Temple–Kato bounds from the top down for a quadratic-plus-quartic potential on the line

(a) A particle on the line has H = −d²/dx² + V with V = x⁴ − x²/4 (ħ²/2m = 1). E₀ < E₁ < … are its levels among odd states. Starting from a crude lower bound on E₂, enclose E₁ and then E₀.
(b) As in (a), with V = 2x⁴ − x²/4.

Bounds are rounded outwards (lower ones down, upper ones up), and energy variances are rounded up. Gaps and percentages come from the rounded numbers as printed.

(a) Writing ψ = xf(|x|) makes f a radial function in 3 dimensions, with ∇²f = f″ + 2f′/x and weight x². Below, x stands for |x|.

The harmonic potential V₀ = 4x² has levels eₙ = 2(4n + 3). Since
  V − V₀ + 289/64 = x⁴ − 17x²/4 + 289/64 = (x² − 17/8)² ≥ 0
min–max gives E₂ ≥ 22 − 289/64 = 1119/64 > 52/3.

Write η for a state's mean energy and σ² for its variance. For χ = (x² − 3/4)φ with φ = e^(−x²), (H − 11)χ = (x⁶ − 5x⁴ + 99x²/16 − 9/4)φ. Averaging over the normalized φ², ⟨xⁿ⁺²⟩/⟨xⁿ⟩ = (n + 3)/4, so ⟨x²⟩ = 3/4, ⟨x⁴⟩ = 15/16, ⟨x⁶⟩ = 105/64, ⟨x⁸⟩ = 945/256, ⟨x¹⁰⟩ = 10395/1024 and ⟨x¹²⟩ = 135135/4096. Then
  ‖χ‖² = ⟨x⁴ − 3x²/2 + 9/16⟩ = 15/16 − 9/8 + 9/16 = 3/8
  (χ, (H − 11)χ) = ⟨x⁸ − 23x⁶/4 + 159x⁴/16 − 441x²/64 + 27/16⟩ = 945/256 − 2415/256 + 2385/256 − 1323/256 + 27/16 = 3/32
  ‖(H − 11)χ‖² = ⟨x¹² − 10x¹⁰ + 299x⁸/8 − 531x⁶/8 + 15561x⁴/256 − 891x²/32 + 81/16⟩ = 135135/4096 − 51975/512 + 282555/2048 − 55755/512 + 233415/4096 − 2673/128 + 81/16 = 1755/1024
so η₁ = 11 + (3/32)/(3/8) = 45/4 and σ₁² = (1755/1024)/(3/8) − (1/4)² = 577/128. As (H − E₁)(H − 52/3) ≥ 0, E₁ ≥ 45/4 − (577/128)/(52/3 − 45/4) = 24549/2336 > 10.5089.

Now E₁ ≥ 21/2 serves in Temple's inequality for the lowest level. For f = (1 + 5x²/6)φ with φ = e^(−5x²/4), (H − 4)f = (5x⁶/6 − 53x⁴/12 + 19x²/4 − 3/2)φ. Averaging over the normalized φ², ⟨xⁿ⁺²⟩/⟨xⁿ⟩ = (n + 3)/5, so ⟨x²⟩ = 3/5, ⟨x⁴⟩ = 3/5, ⟨x⁶⟩ = 21/25, ⟨x⁸⟩ = 189/125, ⟨x¹⁰⟩ = 2079/625 and ⟨x¹²⟩ = 27027/3125. Then
  ‖f‖² = ⟨25x⁴/36 + 5x²/3 + 1⟩ = 5/12 + 1 + 1 = 29/12
  (f, (H − 4)f) = ⟨25x⁸/36 − 205x⁶/72 − 11x⁴/24 + 7x²/2 − 3/2⟩ = 21/20 − 287/120 − 11/40 + 21/10 − 3/2 = −61/60
  ‖(H − 4)f‖² = ⟨25x¹²/36 − 265x¹⁰/36 + 3949x⁸/144 − 1067x⁶/24 + 573x⁴/16 − 57x²/4 + 9/4⟩ = 3003/500 − 12243/500 + 82929/2000 − 7469/200 + 1719/80 − 171/20 + 9/4 = 827/1000
so η = 4 + (−61/60)/(29/12) = 519/145 and σ² = (827/1000)/(29/12) − (61/145)² < 0.166. Thus E₀ ≥ 519/145 − 0.166/(21/2 − 519/145) > 3.5553.

Since E₀ ≤ 519/145, also (H − 519/145)(H − E₁) ≥ 0, and χ gives Kato's E₁ ≤ 45/4 + (577/128)/(45/4 − 519/145) < 11.8377.

So 3.5553 ≤ E₀ ≤ 3.5794, a gap of 0.67% of the height above the bottom of the well (3.59). Numerically (uncertified) E₀ ≈ 3.57059. On the same scale the lower bound misses it by 0.43%, and the upper by 0.25%. The interval 10.5089 ≤ E₁ ≤ 11.8377, around the numerical 11.25231, is 17% of the numerical spacing. Note that η₁ ≈ 11.25000 lies below E₁, so it is no upper bound.

(b) The harmonic potential V₀ = 9x² has levels eₙ = 3(4n + 3). Since
  V − V₀ + 43/4 = 2x⁴ − 37x²/4 + 43/4 = 2(x² − 37/16)² + 7/128 ≥ 0
min–max gives E₂ ≥ 33 − 43/4 = 89/4.

For χ = (x² − 2/3)φ with φ = e^(−5x²/4), (H − 15)χ = (2x⁶ − 47x⁴/6 + 41x²/6 − 1)φ. Averaging over the normalized φ², ⟨xⁿ⁺²⟩/⟨xⁿ⟩ = (n + 3)/5, so ⟨x²⟩ = 3/5, ⟨x⁴⟩ = 3/5, ⟨x⁶⟩ = 21/25, ⟨x⁸⟩ = 189/125, ⟨x¹⁰⟩ = 2079/625 and ⟨x¹²⟩ = 27027/3125. Then
  ‖χ‖² = ⟨x⁴ − 4x²/3 + 4/9⟩ = 3/5 − 4/5 + 4/9 = 11/45
  (χ, (H − 15)χ) = ⟨2x⁸ − 55x⁶/6 + 217x⁴/18 − 50x²/9 + 2/3⟩ = 378/125 − 77/10 + 217/30 − 10/3 + 2/3 = −41/375
  ‖(H − 15)χ‖² = ⟨4x¹² − 94x¹⁰/3 + 3193x⁸/36 − 1999x⁶/18 + 2245x⁴/36 − 41x²/3 + 1⟩ = 108108/3125 − 65142/625 + 67053/500 − 13993/150 + 449/12 − 41/5 + 1 = 8771/6250
so η₁ = 15 + (−41/375)/(11/45) = 4002/275 and σ₁² = (8771/6250)/(11/45) − (123/275)² < 5.55. As (H − E₁)(H − 89/4) ≥ 0, E₁ ≥ 4002/275 − 5.55/(89/4 − 4002/275) > 13.8316.

Now E₁ ≥ 27/2 serves in Temple's inequality for the lowest level. For f = (1 + x²)φ with φ = e^(−3x²/2), (H − 5)f = (2x⁶ − 29x⁴/4 + 27x²/4 − 2)φ. Averaging over the normalized φ², ⟨xⁿ⁺²⟩/⟨xⁿ⟩ = (n + 3)/6, so ⟨x²⟩ = 1/2, ⟨x⁴⟩ = 5/12, ⟨x⁶⟩ = 35/72, ⟨x⁸⟩ = 35/48, ⟨x¹⁰⟩ = 385/288 and ⟨x¹²⟩ = 5005/1728. Then
  ‖f‖² = ⟨x⁴ + 2x² + 1⟩ = 5/12 + 1 + 1 = 29/12
  (f, (H − 5)f) = ⟨2x⁸ − 21x⁶/4 − x⁴/2 + 19x²/4 − 2⟩ = 35/24 − 245/96 − 5/24 + 19/8 − 2 = −89/96
  ‖(H − 5)f‖² = ⟨4x¹² − 29x¹⁰ + 1273x⁸/16 − 847x⁶/8 + 1193x⁴/16 − 27x² + 4⟩ = 5005/432 − 11165/288 + 44555/768 − 29645/576 + 5965/192 − 27/2 + 4 = 6451/6912
so η = 5 + (−89/96)/(29/12) = 1071/232 and σ² = (6451/6912)/(29/12) − (89/232)² < 0.24. Thus E₀ ≥ 1071/232 − 0.24/(27/2 − 1071/232) > 4.5893.

Since E₀ ≤ 1071/232, also (H − 1071/232)(H − E₁) ≥ 0, and χ gives Kato's E₁ ≤ 4002/275 + 5.55/(4002/275 − 1071/232) < 15.1113.

So 4.5893 ≤ E₀ ≤ 4.6164, a gap of 0.59% of the height above the bottom of the well (4.61). Numerically (uncertified) E₀ ≈ 4.60656. On the same scale the lower bound misses it by 0.37%, and the upper by 0.21%. The interval 13.8316 ≤ E₁ ≤ 15.1113, around the numerical 14.36085, is 13% of the numerical spacing.